Freezing one spin at a time: a lower bound for a C₁₂H₈ hydrocarbon with two pentagons and one heptagon in the Hubbard model

The molecule is C₁₂H₈, with the SMILES C1=CC=C2C=CC3=C2C(=C1)C=C3. Its 12 carbons, numbered in that order, have one π orbital each, and the 14 bonds are 1–2–…–10, 11–12, 1–10, 4–8, 7–12 and 9–11. The Hamiltonian is H = −t Σ hᵢⱼ + U Σ nᵢ↑nᵢ↓, where hᵢⱼ = Σσ (c†ᵢσ cⱼσ + h.c.) hops along a bond. Here t = 1 and U = 3, so energies are in units of t.

We bound E₀, the lowest energy of this finite lattice model with 12 π electrons, from below using only 12×12 matrices.

Bounds are rounded outwards (lower ones down, upper ones up), unless marked “about”. Gaps and percentages come from the printed numbers.

The Hückel levels are −2.481, −1.708, −1.683, −1, −0.831, −0.480, 0.285, 0.594, 1.310, 1.901, 1.919 and 2.175, so 12 free electrons close a shell below a gap of 0.765. Minimizing the one-body part and the interaction separately gives about −16.37. From above, the best determinant found, which breaks spin symmetry with |n↑ − n↓| up to 0.60, gives −7.532 and a Lanczos vector of spin 0 over 853,776 determinants gives E₀ ≤ −9.015, a correlation energy of 1.483.

Every multiplet has a state with six electrons of each spin. Write H = H↑ + H↓, where H↑ has the up spins' one-body terms and half of the interaction. The down electrons don't move in H↑ (a Falicov–Kimball model), so its minimum is found by freezing them on six atoms, raising those by 1.5, and filling the lowest six levels. H↓ has the same minimum. There are 924 patterns, in 472 symmetry classes, and all were bounded in interval arithmetic in 0.04 s. These are the lowest eight and the highest two. A bond is cut if just one of its ends holds a frozen electron.

frozen on | equivalent patterns | bonds cut | moving electrons there | energy ≥
{1, 3, 4, 6, 9, 12} | 2 | 12 | 1.53 | −4.9769
{1, 2, 4, 6, 9, 12} | 1 | 12 | 1.55 | −4.9331
{1, 3, 6, 8, 9, 12} | 2 | 12 | 1.52 | −4.9255
{2, 4, 6, 8, 10, 11} | 2 | 12 | 1.50 | −4.8876
{2, 4, 6, 7, 10, 11} | 2 | 12 | 1.50 | −4.8747
{1, 3, 5, 6, 9, 12} | 2 | 11 | 1.60 | −4.8328
{1, 3, 5, 7, 9, 11} | 2 | 12 | 1.45 | −4.8198
{1, 3, 6, 8, 10, 12} | 2 | 11 | 1.63 | −4.8137
{5, 6, 7, 8, 9, 11} | 2 | 5 | 2.12 | −4.0081
{5, 6, 7, 8, 11, 12} | 1 | 4 | 1.92 | −3.8955

With {1, 3, 4, 6, 9, 12} frozen, the filled levels are −1.944, −1.142, −0.982, −0.427, −0.358 and −0.124, and the next is 1.279. No pattern cuts more than its 12 bonds. Before rounding, the filled levels add up to the table's first energy, so E₀ ≥ 2×(−4.9769) = −9.9538. That closes 87% of the distance from −16.37 to the upper bound and leaves 63% of the correlation energy.

Nothing yet makes the frozen and the moving electrons share one density, as the two spins do at Sᶻ = 0 in any multiplet. Adding Σ wᵢ(nᵢ↑ − nᵢ↓) to H↑ and subtracting it from H↓ leaves H unchanged, and keeps the halves mirror images. A moving electron now pays wᵢ and a frozen one −wᵢ. The table gives mean densities per spin and atom for the pattern above, each rounded on its own, and tuned values of w, with w₁ = 0.

equivalent atoms | frozen | moving | trial state | w
1, 2 | 1/2 | 0.48 | 0.48 | 0
3, 10 | 1/2 | 0.49 | 0.47 | 0.01
4, 9 | 1 | 0.29 | 0.48 | 0.15
5, 11 | 0 | 0.77 | 0.53 | 0.27
6, 12 | 1 | 0.25 | 0.50 | 0.24
7 | 0 | 0.73 | 0.54 | 0.22
8 | 0 | 0.72 | 0.54 | 0.22

lowest patterns now | bonds cut | filled levels' sum ≥ | Σw over the pattern | energy ≥
{4, 5, 6, 7, 9, 11} | 7 | −3.5739 | 1.3 | −4.8739
{1, 4, 6, 8, 9, 12} | 11 | −3.8714 | 1 | −4.8714
{1, 3, 5, 7, 8, 11} | 12 | −3.8808 | 0.99 | −4.8708
{1, 4, 5, 7, 9, 11} | 11 | −3.8094 | 1.06 | −4.8694
{2, 4, 6, 7, 10, 11} | 12 | −3.9776 | 0.89 | −4.8676
{2, 4, 6, 8, 10, 11} | 12 | −3.9774 | 0.89 | −4.8674

So E₀ ≥ 2×(−4.8739) = −9.7478, and the gap shrinks by 22%, to 49% of the correlation energy. For other U and electron numbers N the same steps give:

U | N | a lowest pattern at w = 0 | bonds cut | E₀ ≥ | with tuned w | E₀ ≤ (determinant)
−4 | 12 | {1, 3, 5, 7, 8, 11} | 12 | −32.585 | −32.440 | −29.890
0.5 | 12 | {2, 3, 4, 6, 10, 12} | 9 | −15.026 | −14.923 | −14.848
2 | 12 | {1, 3, 4, 6, 9, 12} | 12 | −11.670 | −11.416 | −10.308
4 | 12 | {1, 3, 4, 6, 9, 12} | 12 | −8.585 | −8.425 | −5.799
8 | 12 | {1, 3, 4, 6, 9, 12} | 12 | −5.314 | −5.280 | −2.975
16 | 12 | {1, 3, 4, 6, 9, 12} | 12 | −2.894 | −2.894 | −1.497
3 | 10 | {2, 3, 5, 6, 10} | 6 | −11.413 | −11.243 | −9.313
3 | 14 | {1, 2, 3, 4, 5, 7, 9} | 9 | −5.649 | −5.497 | −3.807